Positive kernels for the spin-3/2 chain with XX couplings 1/r², short-range Ising bonds and single-ion anisotropy

Each site n ∈ ℤ has a spin Sₙ of length 3/2 (ħ = 1), and

H = Σₙ Σᵣ J(r) (SˣₙSˣₙ₊ᵣ + SʸₙSʸₙ₊ᵣ) + Σₙ [−0.5 SᶻₙSᶻₙ₊₁ + 0.5 (Sᶻₙ)²],

with J(r) = 1/r² for every r ≥ 1. Bound the ground-state energy per site, e, with no cut-off on the range.

Bounds are rounded outwards (lower ones down, upper ones up), and each term of a lower bound is rounded down. Gaps and percentages come from the printed numbers.

For a block of ℓ adjacent spins with total spin T, let Q(ℓ) = (Tˣ)² + (Tʸ)² ≥ 0. Summed over positions, it holds each pair at distance r < ℓ with weight 2(ℓ − r), and each [(Sˣₙ)² + (Sʸₙ)²] with weight ℓ. Since J = 1, 1/4, 1/9, 1/16, 1/25, 1/36, … is convex, the numbers a(ℓ) = [J(ℓ − 1) − 2J(ℓ) + J(ℓ + 1)]/2 are positive: a(4) = 47/3600, a(5) = 37/7200, a(6) ≈ 0.00243, a(7) ≈ 0.00129, …. Per site, the sum of a(ℓ)Q(ℓ) over ℓ ≥ 4 is ½G(0) [(Sˣₙ)² + (Sʸₙ)²] + Σᵣ G(r) [SˣₙSˣₙ₊ᵣ + SʸₙSʸₙ₊ᵣ], where G equals J for r ≥ 3 and continues inwards along a straight line, G(2) = 23/144, G(1) = 5/24 and G(0) = 37/144. G is called a positive kernel because this operator is nonnegative. Odd blocks have half-integer spin and Q ≥ 1/2, so it is even at least (1/2)[a(5) + a(7) + …] ≥ 0.0036.

Taking that operator out of H leaves J − G = 19/24 at r = 1 and 13/144 at r = 2, the short-range terms, and the self-energy −(37/288) [(Sˣₙ)² + (Sʸₙ)²]. This is the sum of the translates of

K = (19/48) (Sˣ₁Sˣ₂ + Sʸ₁Sʸ₂ + Sˣ₂Sˣ₃ + Sʸ₂Sʸ₃) + (13/144) (Sˣ₁Sˣ₃ + Sʸ₁Sʸ₃) − (1/4) (Sᶻ₁Sᶻ₂ + Sᶻ₂Sᶻ₃) + (1/6) [(Sᶻ₁)² + (Sᶻ₂)² + (Sᶻ₃)²] − (37/864) [(Sˣ₁)² + (Sʸ₁)² + (Sˣ₂)² + (Sʸ₂)² + (Sˣ₃)² + (Sʸ₃)²],

and so at least K's lowest level per site. The sectors of K begin at −1.8055 for total Sᶻ = ±½ (12 states), −1.644 for ±3/2 (10), −1.313 for ±5/2 (6), −0.830 for ±7/2 (3) and −37/192 ≈ −0.193 for ±9/2 (1). So e ≥ −1.8055 + 0.0036 = −1.8019.

A matrix-product state of bond dimension 24, with blocks of over 49 spins bounded piecewise by Cauchy–Schwarz, gives e ≤ −1.612. It has ⟨Q(4)⟩ = 3.17, ⟨Q(5)⟩ = 5.63, ⟨Q(6)⟩ = 4.52, ⟨Q(7)⟩ = 6.86 and ⟨Q(12)⟩ = 8.47. Its Σ a(ℓ)[⟨Q(ℓ)⟩ − min Q(ℓ)] over 4 ≤ ℓ ≤ 49 is 0.107, which is 56% of the gap from −1.612 down to −1.8019.

Using only blocks with ℓ ≥ 6 gives G(0), …, G(4) ≈ 0.1011, 0.0889, 0.0767, 0.0644, 0.0522, so J − G ≈ 0.9111, 0.1733, 0.0467, 0.0103. Sharing each remaining term unevenly among its copies on five spins gives

K = 0.14 (Sˣ₁Sˣ₂ + Sʸ₁Sʸ₂) + 0.31555 (Sˣ₂Sˣ₃ + Sʸ₂Sʸ₃) + 0.31555 (Sˣ₃Sˣ₄ + Sʸ₃Sʸ₄) + 0.14 (Sˣ₄Sˣ₅ + Sʸ₄Sʸ₅) + 0.08 (Sˣ₁Sˣ₃ + Sʸ₁Sʸ₃) + 0.0133 (Sˣ₂Sˣ₄ + Sʸ₂Sʸ₄) + 0.08 (Sˣ₃Sˣ₅ + Sʸ₃Sʸ₅) + 0.02335 (Sˣ₁Sˣ₄ + Sʸ₁Sʸ₄) + 0.02335 (Sˣ₂Sˣ₅ + Sʸ₂Sʸ₅) + 0.0103 (Sˣ₁Sˣ₅ + Sʸ₁Sʸ₅) − 0.04 Sᶻ₁Sᶻ₂ − 0.21 Sᶻ₂Sᶻ₃ − 0.21 Sᶻ₃Sᶻ₄ − 0.04 Sᶻ₄Sᶻ₅ + 0.04 (Sᶻ₁)² + 0.16 (Sᶻ₂)² + 0.1 (Sᶻ₃)² + 0.16 (Sᶻ₄)² + 0.04 (Sᶻ₅)² + 0.04 [(Sˣ₁)² + (Sʸ₁)²] − 0.06 [(Sˣ₂)² + (Sʸ₂)²] − 0.0106 [(Sˣ₃)² + (Sʸ₃)²] − 0.06 [(Sˣ₄)² + (Sʸ₄)²] + 0.04 [(Sˣ₅)² + (Sʸ₅)²].

The lowest sectors of K begin at −1.6810 for total Sᶻ = ±½, −1.658 for ±3/2, −1.608 for ±5/2 and −1.516 for ±7/2. So e ≥ −1.6810 + 0.0011 (odd blocks) − 0.0006 (rounding of the couplings) = −1.6805.

Below, couplings that fit in a cluster are bounded by minimizing over density matrices with equal left and right marginals. The longer ones are each set to their least value, about −2.803 J(r), or absorbed in a kernel that equals J at those distances. It is the straight line, or an optimized one that may hold any squares of weighted sums of 25 adjacent spins and reweight the odd blocks. A gap is the distance to −1.612 as a fraction of that bound's depth below the infinite-temperature energy of 0.625.

spins | ΣJ beyond the cluster | bond by bond | gap | straight line | gap | optimized | gap | its time
3 | 0.39 | −2.604 | 44% | −1.780 | 7.5% | −1.739 | 5.7% | 0.1 s
4 | 0.28 | −2.559 | 42% | −1.729 | 5.2% | −1.706 | 4.2% | 0.4 s
5 | 0.22 | −2.205 | 27% | −1.679 | 3.0% | −1.663 | 2.3% | 24 s

Altogether −1.663 ≤ e ≤ −1.612. The lower bound comes from the table's optimized entry for five spins, by a separate certificate that is not printed. On five spins the optimized kernel leaves a gap of 0.051, 12 times smaller than the 0.593 from bounding far bonds one by one. The kernels there, and the uncertified means of SˣₙSˣₙ₊ᵣ + SʸₙSʸₙ₊ᵣ, are:

r | J | straight-line G | optimized G | mean with the optimized G | in the trial state
0 | – | 0.101 | 0.067 | – | –
1 | 1.0 | 0.089 | 0.051 | −2.376 | −2.340
2 | 0.25 | 0.077 | 0.041 | 2.156 | 2.056
3 | 0.11 | 0.064 | 0.037 | −2.147 | −1.941
4 | 0.063 | 0.052 | 0.038 | 2.248 | 1.843